Glauber dynamics of the Ising antiferromagnet in a field on the square lattice

Every site of the square lattice (each site has 4 neighbours) has a spin + or −. A configuration's weight has a factor 2/3 per bond with equal spins and 3 per +. At rate 1 each site is redrawn given the rest. Bound the generator's least nonzero decay rate Δ, for all large periodic systems whose sides are multiples of 6 cells.

All bounds and ranges are rounded outwards (lower limits down, upper ones up). The percentage width comes from the printed bounds.

Dobrushin's bound. A one-site difference between two coupled copies heals at rate 1. It spreads to a neighbour no faster than its influence, the total variation by which it changes that neighbour's law. So Δ ≥ 1 − Σ influence. Throughout, outside neighbours are treated as independent, even if shared or adjacent, which only adds cases. A site's law, as one neighbour (the partner) changes, with one row for each value of its odds:
other neighbours | odds +:− without the partner | P(+) if the partner is +, − | influence
+++ | 8:9 | 16/43, 4/7 | 60/301
++− | 2:1 | 4/7, 3/4 | 5/28
+−− | 9:2 | 3/4, 27/31 | 15/124
−−− | 81:8 | 27/31, 243/259 | 540/8029
Here 1 − (4·60/301) gives Δ ≥ 61/301.

Pairs. Minus the generator is a sum H of projectors hₓ = 1 − (conditional average over site x), which commute unless adjacent, so H² ≥ H + Σ{h,h′} over bonds. Also {h,h′} ≥ −c(h + h′), with c the two sites' maximal correlation given the rest. The largest distinct values:
their odds without each other | joint weights | c²
8:9, 8:9 | [[64,108], [108,81]] | 6480²/(172·189·172·189) = 3600/90601
So the largest c equals the largest influence, and this gains nothing on Dobrushin.

The coefficient of h may depend on the other sites, which h leaves alone. An exact check shows {h,h′} + ah + a′h′ ≥ 0 with these a, listed by the site's odds without its partner, for partner +, −:
8:9 → 0.18, 0.23; 9:2 → 0.11, 0.21; 81:8 → 0.06, 0.18; 2:1 → 0.16, 0.24
Over its bonds, a site's a add up to 4·0.18 = 0.72 amid ++++; 0.23 + 3·0.16 = 0.71 amid +++−; 2·0.11 + 2·0.24 = 0.7 amid ++−−; 3·0.21 + 0.06 = 0.69 amid +−−−; 4·0.18 = 0.72 amid −−−−. The largest possible sum is 0.72, so Δ ≥ 0.28.

Clusters. A semidefinite program shares the products in H² among the bonds and the connected sets of k sites, so that each set's Σb{h,h′} + Σah is ≥ 0 for every boundary. Then Δ ≥ 1 − Σa, summed over the sets that contain a site.
k | shapes | boundary cases | Δ ≥ (each a constant) | Δ ≥ (each a depends on the neighbours) | unknowns in the latter | seconds
2 | 1 | 10 | 0.202 | 0.315 | 8 | 0.02
3 | 1 | 40 | 0.225 | 0.327 | 27 | 0.06
4 | 3 | 149 | 0.275 | 0.333 | 61 | 1
5 | 4 | 663 | 0.315 | 0.337 | 153 | 61
Without the positive products of non-neighbours, k = 5 gives 0.328.

Upper bound. Δ ≤ ⟨H²⟩/⟨H⟩ for any test function. Take Σεₓuₓ, with u = 1, −1 on +, − and ε alternating in sign. With dₓ = hₓuₓ, the ratio is 1 + 2Σ_bonds Re(ε*ε′)⟨dd′⟩/Σ_sites |ε|²⟨d²⟩. Each average lies between its extremes over all boundary conditions of a surrounding patch:
patch | ⟨d²⟩ | ⟨dd′⟩ | Δ ≤
8 sites (0.01 s) | 0.673 to 0.918 | 0.105 to 0.169 | 0.543
10 sites (0.01 s) | 0.69 to 0.898 | 0.107 to 0.162 | 0.524
14 sites (0.02 s) | 0.711 to 0.865 | 0.112 to 0.151 | 0.483
20 sites (0.5 s) | 0.76 to 0.851 | 0.117 to 0.14 | 0.451
Per cell, the last is 1 + (−4·0.117)/(0.851). So 0.337 ≤ Δ ≤ 0.451, a width of 25% of the upper bound.